Freezing one spin at a time: a lower bound for a 13-site piece of the square lattice in the Hubbard model

The sites, with one orbital each, lie on a square grid:

 1   2
 3   4   5   6   7
     8   9  10  11
    12  13

The 17 nearest-neighbour bonds are 1–2, 3–4–5–6–7, 8–9–10–11, 12–13, 1–3, 2–4, 4–8, 5–9, 6–10, 7–11, 8–12 and 9–13. The Hamiltonian is H = −t Σ hᵢⱼ + U Σ nᵢ↑nᵢ↓, where hᵢⱼ = Σσ (c†ᵢσ cⱼσ + h.c.) hops along a bond. Here t = 1 and U = 2, so energies are in units of t.

We bound E₀, the lowest energy of this finite lattice model with 10 electrons, from below using only 13×13 matrices.

Bounds are rounded outwards (lower ones down, upper ones up), unless marked “about”. Gaps and percentages come from the printed numbers.

The one-electron levels are ±2.884, ±2.103, ±1.754, ±0.909, ±0.528, ±0.277 and 0, so 10 free electrons close a shell below a gap of 0.251. Minimizing the one-body part and the interaction separately gives about −16.36. From above, the best determinant found, which breaks spin symmetry with |n↑ − n↓| up to 0.34, gives −12.472 and a matrix-product state of bond dimension 200 gives E₀ ≤ −13.123, a correlation energy of 0.651.

Every multiplet has a state with five electrons of each spin. Write H = H↑ + H↓, where H↑ has the up spins' one-body terms and half of the interaction. The down electrons don't move in H↑ (a Falicov–Kimball model), so its minimum is found by freezing them on five sites, raising those by 1, and filling the lowest five levels. H↓ has the same minimum. There are 1,287 patterns, in 957 symmetry classes, and all were bounded in interval arithmetic in 0.04 s. These are the lowest eight and the highest two. A bond is cut if just one of its ends holds a frozen electron.

frozen on | equivalent patterns | bonds cut | moving electrons there | energy ≥
{2, 3, 6, 11, 13} | 1 | 11 | 0.97 | −6.9627
{2, 3, 8, 11, 13} | 1 | 11 | 0.96 | −6.9623
{2, 3, 6, 8, 13} | 1 | 12 | 0.98 | −6.9575
{2, 3, 6, 8, 11} | 1 | 12 | 0.98 | −6.9435
{2, 3, 6, 10, 13} | 1 | 10 | 0.99 | −6.9317
{2, 3, 7, 10, 12} | 1 | 11 | 0.94 | −6.9265
{2, 3, 10, 11, 13} | 1 | 9 | 0.96 | −6.9252
{2, 3, 6, 10, 11} | 1 | 8 | 1.00 | −6.9220
{4, 5, 7, 8, 9} | 1 | 8 | not unique | −6.2902
{4, 5, 7, 9, 11} | 1 | 9 | not unique | −6.2789

With {2, 3, 6, 11, 13} frozen, the filled levels are −2.712, −1.715, −1.391, −0.691 and −0.454, and the next is 0.077. Before rounding, the filled levels add up to the table's first energy, so E₀ ≥ 2×(−6.9627) = −13.9254. That closes 75% of the distance from −16.36 to the upper bound and leaves 123% of the correlation energy.

Nothing yet makes the frozen and the moving electrons share one density, as the two spins do at Sᶻ = 0 in any multiplet. Adding Σ wᵢ(nᵢ↑ − nᵢ↓) to H↑ and subtracting it from H↓ leaves H unchanged, and keeps the halves mirror images. A moving electron now pays wᵢ and a frozen one −wᵢ. The table gives mean densities per spin and site for the pattern above, each rounded on its own, and tuned values of w, with w₁ = 0.

equivalent sites | frozen | moving | trial state | w
1 | 0 | 0.60 | 0.40 | 0
2, 3 | 1 | 0.18 | 0.28 | −0.16
4 | 0 | 0.50 | 0.43 | 0.03
5 | 0 | 0.49 | 0.44 | 0.04
6 | 1 | 0.22 | 0.35 | −0.02
7 | 0 | 0.59 | 0.42 | −0.01
8 | 0 | 0.39 | 0.42 | −0.06
9 | 0 | 0.51 | 0.43 | −0.02
10 | 0 | 0.46 | 0.38 | −0.05
11 | 1 | 0.21 | 0.40 | −0.03
12 | 0 | 0.49 | 0.41 | −0.01
13 | 1 | 0.17 | 0.38 | −0.06

lowest patterns now | bonds cut | filled levels' sum ≥ | Σw over the pattern | energy ≥
{2, 5, 6, 8, 11} | 11 | −6.9961 | −0.23 | −6.7661
{2, 7, 9, 10, 12} | 11 | −7.0158 | −0.25 | −6.7658
{2, 5, 6, 11, 13} | 10 | −6.9950 | −0.23 | −6.7650
{2, 5, 6, 10, 11} | 7 | −6.9838 | −0.22 | −6.7638
{1, 7, 9, 10, 12} | 11 | −6.8526 | −0.09 | −6.7626
{5, 7, 9, 10, 12} | 10 | −6.8125 | −0.05 | −6.7625

So E₀ ≥ 2×(−6.7661) = −13.5322, and the gap shrinks by 49%, to 63% of the correlation energy. For other U and electron numbers N the same steps give:

U | N | a lowest pattern at w = 0 | bonds cut | E₀ ≥ | with tuned w | E₀ ≤ (determinant)
−4 | 10 | {1, 4, 7, 9, 12} | 14 | −29.042 | −28.731 | −26.555
0.5 | 10 | {2, 3, 6, 11, 13} | 11 | −15.642 | −15.472 | −15.361
4 | 10 | {2, 3, 7, 12, 13} | 8 | −12.399 | −11.973 | −9.578
8 | 10 | {1, 2, 3, 7, 13} | 6 | −11.098 | −10.540 | −7.189
16 | 10 | {1, 2, 3, 7, 11} | 4 | −10.553 | −9.786 | −6.741
2 | 4 | {12, 13} | 2 | −9.854 | −9.525 | −9.267
2 | 6 | {5, 7, 11} | 5 | −12.670 | −12.445 | −12.058
2 | 8 | {2, 7, 8, 12} | 7 | −13.730 | −13.516 | −12.772
2 | 12 | {2, 3, 7, 8, 10, 13} | 14 | −13.243 | −12.907 | −11.495
2 | 14 | {1, 4, 5, 6, 9, 11, 12} | 14 | −11.243 | −10.907 | −9.495
2 | 16 | {1, 4, 5, 7, 8, 9, 10, 12} | 11 | −7.926 | −7.533 | −6.472